The order of the low levels of LiHeH₂⁵⁺ (line, R = 0.8 bohr)

Two electrons move in the continuum around fixed nuclei: He, Li, H(1) and H(2) lie on a line in that order, with spacing R, where R = 0.8. In atomic units Ĥ = h₁ + h₂ + 1/r₁₂, with h = −∇²/2 − 2/r_He − 3/r_Li − 1/r_H(1) − 1/r_H(2). Energies omit the nuclear repulsion, 1/0.8 + 3/0.8 + 6/0.8 + 2/1.6 + 3/1.6 + 2/2.4 ≈ 16.458. The point group is C∞v, of whose rotations about the z axis only multiples of 45° are used to sort the states. Levels are numbered 1¹Σ⁺, 2¹Σ⁺, … in each sector. How much of their order can be proved?

Bounds are rounded outwards (lower ones down, upper ones up). Gaps come from the printed numbers.

The states of h below −1.19 are counted by the eigenvalues above 1 of its Birman–Schwinger kernel. Expanding that in 2024 Sturmians, with a bound on the rest, shows that eigenvalue number 31 is at most 0.96, so there are only 30: 10×σ + 6×π + 3×δ + φ. Gaussian orbitals |i⟩ approximate those, and 5×σ + 3×π + δ more allow for correlation. Bounds on their residuals prove h ≥ Σ eᵢ|i⟩⟨i| − 1.19(1 − P), where P projects on all 43. These are the main ones used below, with their radius about the centre of charge, their mean inverse distance from each kind of centre (which shows where they sit) and their e:

orbital | √⟨r²⟩ | ⟨1/r_He⟩ | ⟨1/r_Li⟩ | ⟨1/r_H(1)⟩ | ⟨1/r_H(2)⟩ | e
1σ | 0.587 | 1.43 | 3.00 | 1.19 | 0.61 | −8.922
2σ | 1.04 | 1.84 | 1.28 | 1.21 | 0.69 | −5.578
3σ | 1.35 | 0.93 | 1.24 | 1.23 | 1.13 | −4.259
1π | 1.19 | 0.89 | 1.10 | 0.84 | 0.56 | −3.992
4σ | 1.7 | 0.77 | 0.78 | 0.71 | 0.73 | −2.990
2π | 1.8 | 0.68 | 0.68 | 0.72 | 0.63 | −2.596
5σ | 2.1 | 0.63 | 0.68 | 0.83 | 0.65 | −2.513
1δ | 2.0 | 0.56 | 0.62 | 0.56 | 0.45 | −2.254
6σ | 2.5 | 0.64 | 0.67 | 0.54 | 0.51 | −2.128

Without repulsion a configuration has its bare energy, the sum of its e. A state with an electron outside P is only known to lie above −8.922 − 1.19 = −10.112, a ceiling on every bound from these orbitals. Bazley's projection restores part of the repulsion: by Cauchy–Schwarz, 1/r₁₂ is at least the operator that is (Q r₁₂ Q)⁻¹ on a set Q of configurations and 0 elsewhere, so that replacement lowers every level. Here Q holds all 1849 products, and the true Ĥ in the same space gives upper bounds (45 s). Each gap is relative to the level's distance below the one-electron ion at −8.921.

level | leading configuration (uncertified) | its bare energy | lower | upper | gap
1¹Σ⁺ | (1σ)² 98% | −8.922 − 8.922 = −17.844 | −16.182 | −16.063 | 1.7%
1³Σ⁺ | 1σ 2σ 99% | −8.922 − 5.578 = −14.500 | −13.554 | −13.539 | 0.32%
2¹Σ⁺ | 1σ 2σ 95% | −8.922 − 5.578 = −14.500 | −13.264 | −13.202 | 1.4%
2³Σ⁺ | 1σ 3σ 98% | −8.922 − 4.259 = −13.181 | −12.399 | −12.386 | 0.38%
3¹Σ⁺ | 1σ 3σ 91% | −8.922 − 4.259 = −13.181 | −12.215 | −12.143 | 2.2%
1³Π | 1σ 1π 98% | −8.922 − 3.992 = −12.914 | −12.035 | −12.021 | 0.45%
1¹Π | 1σ 1π 95% | −8.922 − 3.992 = −12.914 | −11.908 | −11.869 | 1.3%
3³Σ⁺ | 1σ 4σ 97% | −8.922 − 2.990 = −11.912 | −11.254 | −11.241 | 0.56%
4¹Σ⁺ | 1σ 4σ 95% | −8.922 − 2.990 = −11.912 | −11.217 | −11.192 | 1.1%
2³Π | 1σ 2π 97% | −8.922 − 2.596 = −11.518 | −10.900 | −10.886 | 0.71%
2¹Π | 1σ 2π 96% | −8.922 − 2.596 = −11.518 | −10.891 | −10.873 | 0.92%
4³Σ⁺ | 1σ 5σ 95% | −8.922 − 2.513 = −11.435 | −10.866 | −10.852 | 0.73%
5¹Σ⁺ | 1σ 5σ 91% | −8.922 − 2.513 = −11.435 | −10.832 | −10.803 | 1.5%
1³Δ | 1σ 1δ 96% | −8.922 − 2.254 = −11.176 | −10.619 | −10.605 | 0.83%
1¹Δ | 1σ 1δ 96% | −8.922 − 2.254 = −11.176 | −10.616 | −10.600 | 0.95%
5³Σ⁺ | 1σ 6σ 94% | −8.922 − 2.128 = −11.050 | −10.562 | −10.547 | 0.92%

The same calculation puts every other level at −10.519 or above, so exactly 5·1 + 3·2 + 5·3 + 3·6 = 44 states lie lower, counting each level's spin and spatial degeneracy. The proved order is 1¹Σ⁺ < 1³Σ⁺ < 2¹Σ⁺ < 2³Σ⁺ < 3¹Σ⁺ < 1³Π < 1¹Π < 3³Σ⁺ < 4¹Σ⁺ < {2³Π, 2¹Π} < 4³Σ⁺ < 5¹Σ⁺ < {1³Δ, 1¹Δ} < 5³Σ⁺, with overlapping enclosures in braces.

Separate Temple–Lehmann bounds with correlated Gaussians narrow 1¹Σ⁺ to [−16.0712189, −16.0711812], 1³Σ⁺ to [−13.541196, −13.540863], 2¹Σ⁺ to [−13.20798, −13.20747], 3¹Σ⁺ to [−12.1538, −12.1523] and 1³Π to [−12.023694, −12.023008].

Where one configuration makes up at least half of both a triplet and a singlet of the same symmetry, the best of these enclosures test Hund's rule. The means are those of the pure configuration in each spin:

configuration | levels | ⟨r₁₂⟩ | ⟨1/r₁₂⟩ | singlet − triplet | lower level
1σ 2σ | 1³Σ⁺, 2¹Σ⁺ | 1.18, 0.934 | 0.988, 1.41 | [0.332883, 0.333726] | triplet
1σ 3σ | 2³Σ⁺, 3¹Σ⁺ | 1.43, 1.38 | 0.818, 1.09 | [0.2322, 0.2467] | triplet
1σ 1π | 1³Π, 1¹Π | 1.27, 1.14 | 0.931, 1.15 | [0.115008, 0.154694] | triplet
1σ 4σ | 3³Σ⁺, 4¹Σ⁺ | 1.67, 1.66 | 0.698, 0.768 | [0.024, 0.062] | triplet
1σ 2π | 2³Π, 2¹Π | 1.76, 1.75 | 0.664, 0.690 | [−0.005, 0.027] | undecided
1σ 5σ | 4³Σ⁺, 5¹Σ⁺ | 2.04, 2.02 | 0.614, 0.691 | [0.020, 0.063] | triplet
1σ 1δ | 1³Δ, 1¹Δ | 1.92, 1.92 | 0.604, 0.616 | [−0.011, 0.019] | undecided